Bazley's bounds for two electrons on a 3-sphere

Two electrons on the surface of a 3-sphere in ℝ⁴ have H = −½(∇₁² + ∇₂²) + V, with V = 10/r along the chord r, for unit radius. For a radius of 10 bohr the energy is E/100 hartree. E is the second level of symmetry ³Pᵉ, whose states are functions of r times x₁y₂ − x₂y₁.

Bounds are rounded outwards (lower ones down, upper ones up). Gaps and other percentages come from the printed numbers.

Write the state as f(r) times the free state with orbital momenta 1 and 1. On f, H = 3 + K + V, and means ⟨…⟩ have the weight r⁴(4 − r²)^(3/2) on [0, 2]. Here Krᵏ = ¼k(k + 8) rᵏ − k(k + 3) rᵏ⁻², so Kr² = −10 + 5r² and Kr⁴ = −28r² + 12r⁴. ⟨Krᵏ⟩ = 0 and ⟨r⟩ = μ = (4096/945)/π ≈ 1.379680 give ⟨r⁻¹⟩ = (9/16)μ, ⟨r²⟩ = 2, ⟨r³⟩ = (24/11)μ, ⟨r⁴⟩ = 14/3, ⟨r⁵⟩ = (768/143)μ, ⟨r⁶⟩ = 12, ⟨r⁷⟩ = (2048/143)μ, ⟨r⁸⟩ = 33 and ⟨r⁹⟩ = (98304/2431)μ.

K has eigenfunctions f₀ = 1, f₁ = 1 − (1/2)r² and f₂ = 1 − (6/5)r² + (3/10)r⁴, at 0, 5 and 12, and ⟨f₁²⟩ = ⟨1 − r² + (1/4)r⁴⟩ = 1 − 2 + 7/6 = 1/6 and ⟨f₂²⟩ = ⟨1 − (12/5)r² + (51/25)r⁴ − (18/25)r⁶ + (9/100)r⁸⟩ = 1 − 24/5 + 238/25 − 216/25 + 297/100 = 1/20. If P projects on the first n, Schwarz's inequality gives Bazley's V ≥ P(PV⁻¹P)⁻¹P. K plus this smaller operator is an n × n matrix with all other levels untouched, so its levels are lower bounds. V⁻¹ = r/10 needs
⟨f₀|r|f₀⟩ = ⟨r⟩ = μ
⟨f₀|r|f₁⟩ = ⟨r − (1/2)r³⟩ = μ − (12/11)μ = −(1/11)μ
⟨f₁|r|f₁⟩ = ⟨r − r³ + (1/4)r⁵⟩ = μ − (24/11)μ + (192/143)μ = (23/143)μ
⟨f₀|r|f₂⟩ = ⟨r − (6/5)r³ + (3/10)r⁵⟩ = μ − (144/55)μ + (1152/715)μ = −(1/143)μ
⟨f₁|r|f₂⟩ = ⟨r − (17/10)r³ + (9/10)r⁵ − (3/20)r⁷⟩ = μ − (204/55)μ + (3456/715)μ − (1536/715)μ = −(17/715)μ
⟨f₂|r|f₂⟩ = ⟨r − (12/5)r³ + (51/25)r⁵ − (18/25)r⁷ + (9/100)r⁹⟩ = μ − (288/55)μ + (39168/3575)μ − (36864/3575)μ + (221184/60775)μ = (2887/60775)μ.
Normalized, V⁻¹ ≈ [[0.1380, −0.03072, −0.004315], [−0.03072, 0.1331, −0.03593], [−0.004315, −0.03593, 0.1311]], which is inverted before rounding.
For n = 2, inverting and adding K gives [[7.641, 1.763], [1.763, 12.917]], with second eigenvalue 10.279 + √(2.638² + 1.763²) ≈ 13.452. Merging all its eigenvalues, 7.106 and 13.452, with the untouched 12, 21, … leaves E − 3 ≥ 12.000.
For n = 3, inverting and adding K gives [[7.7179, 1.9972, 0.8016], [1.9972, 13.6276, 2.4310], [0.8016, 2.4310, 20.3219]], with second eigenvalue 13.306 < 21, so E − 3 ≥ 13.305.

From above, ⟨1/r − (1/2)r⟩ = (9/16)μ − (1/2)μ = (1/16)μ and ⟨1/r − r + (1/4)r³⟩ = (9/16)μ − μ + (6/11)μ = (19/176)μ give the Ritz matrix [[7.761, 2.112], [2.112, 13.937]], with second eigenvalue 10.849 + √(3.088² + 2.112²) ≈ 14.590. Here are the bounds on E − 3, with gaps relative to V's shift of this level, about 8.31.
n | lower | upper | gap
2 | 12.000 | 14.590 | 31%
3 | 13.305 | 13.324 | 0.23%
4 | 13.3094 | 13.3163 | 0.083%
8 | 13.31294 | 13.31352 | 0.0070%
16 | 13.313348 | 13.313390 | 0.00051%
32 | 13.3133821 | 13.3133850 | 3.5×10⁻⁵%
The last step divides the gap by 0.00051/(3.5×10⁻⁵) ≈ 15 ≈ 2^3.9, and 93% of the rest is the lower bound's, measured from the middle of the final enclosure. Even functions miss the cusp f′(0)/f(0) = 5/2. Inner projections and Rayleigh–Ritz on 6 powers of r, odd ones included (20 ms), give 13.3133847879 ≤ E − 3 ≤ 13.3133847927. Altogether 16.3133847879 ≤ E ≤ 16.3133847927.